Bounds on the magnetization curve of the spin-1/2 Heisenberg antiferromagnet on the Shastry–Sutherland lattice, J = (1/2, 1)

Spins 1/2 sit on the infinite Shastry–Sutherland lattice (a square lattice with orthogonal diagonal dimers, equivalent to the tiling 3².4.3.4). Its 2D cell has four sites (A1 to A4), and A2(−1,0) is A2 shifted by (−1,0) cells. Each cell's ten bonds form two symmetry classes:
class 1, J₁ = 1/2: A1–A2, A1–A2(−1,0), A1–A3, A1–A3(0,1), A2–A4, A2–A4(0,1), A3–A4, A3–A4(−1,0) (making a connected net)
class 2, J₂ = 1: A1–A4(−1,1), A2–A3 (making dimers)
H = Σ J Sᵢ·Sⱼ − h Σ Sᶻᵢ counts each bond once, with ħ = 1. Bound the ground-state energy per site e at every h ≥ 0, and the field h* at which all spins become polarized.

Decimal bounds and ranges are rounded outwards (lower ends down, upper ends up). Gaps come from the rounded bounds.

Let c₁, c₂ be the mean of ⟨S·S⟩ over each class, and m that of ⟨Sᶻ⟩. Then e = c₁ + (1/2)c₂ − hm. A piece with total spin T has Tᶻ ≤ T, so any rising line under its levels, plotted against T, is an operator inequality in Tᶻ. Averaged over the piece's symmetry copies, it holds for these means in any state. S₁, S₂, … are a piece's spins as listed, and a sum of spins shares its letter with its quantum number.

The bond A1–A2 has levels −3/4, 1/4 at T = 0, 1, so c₁ ≥ max[−3/4, 2m − 3/4].
The bond A1–A4(−1,1) likewise gives c₂ ≥ max[−3/4, 2m − 3/4].
(a) On the triangle {A1, A2, A3}, T = S₁+S₂+S₃ gives S₁·S₂ + S₁·S₃ + S₂·S₃ = (1/2)T(T+1) − 9/8. Its lowest level for each T is −3/4, 3/4 at T = 1/2, 3/2, and Tᶻ averages to 3m. So
  2c₁ + c₂ ≥ max[−3/4, (9/2)m − 3/2].

Minimizing e under these, with c₁ ≤ 1/4, c₂ ≤ 1/4 and |m| ≤ 1/2, gives a broken line:
h | optimal c₁, c₂ | optimal m | e ≥
0 to 9/4 | −1/6, −5/12 | 1/6 | −3/8 − (1/6)h
above 9/4 | 1/4, 1/4 | 1/2 | 3/8 − (1/2)h
As e is concave in h, and its slope is at least −1/2, only the corners need proof, each by a positive combination of the inequalities:
  h = 0: e = (1/2)(2c₁ + c₂) ≥ −3/8
  h = 9/4: e = (1/4)(4c₁ + 2c₂ − 9m) ≥ −3/4

Trial states give upper bounds. In the cone state the spins have azimuth 0° at A1, 120° at A2, 240° at A3, 0° at A4, advancing by 0° and 240° per cell along the axes, and one polar angle θ. So e ≤ −(3/16) sin²θ + (3/8) cos²θ − (1/2)h cos θ, which is least at cos θ = (4/9)h, up to 1.
State 1 has each class-2 bond at its lowest level with T = Tᶻ = 0: c₁ = 0, c₂ = −3/4 and m = 0, so e ≤ −3/8.
State 2 has all spins up: c₁ = 1/4, c₂ = 1/4 and m = 1/2, so e ≤ 3/8 − (1/2)h.

The pieces are added one at a time below. Gaps are relative to 0.375, the size of the trial energy at h = 0. The last column is what the inequalities allow once e is at most the trial energy, before that is rounded.
h | e ≥ from bonds | with (a) | e ≤ | gap | m over its saturated value
0 | −1.125 | −0.375 | −0.375 (state 1) | 0% | ≤ 0.34
0.5 | −1.125 | −0.459 | −0.375 (state 1) | 22% | ≤ 0.43
1 | −1.125 | −0.542 | −0.375 (state 1) | 45% | ≤ 0.60
1.5 | −1.125 | −0.625 | −0.437 (cone) | 50% | 0.08 to 0.84
2 | −1.125 | −0.709 | −0.631 (cone) | 21% | 0.25 to 0.95

Above h = 9/4 the lower bound equals the polarized state's energy, so h* ≤ 9/4 = 2.25. The cone is lower than that state up to h = 9/4. So h* = 9/4 exactly.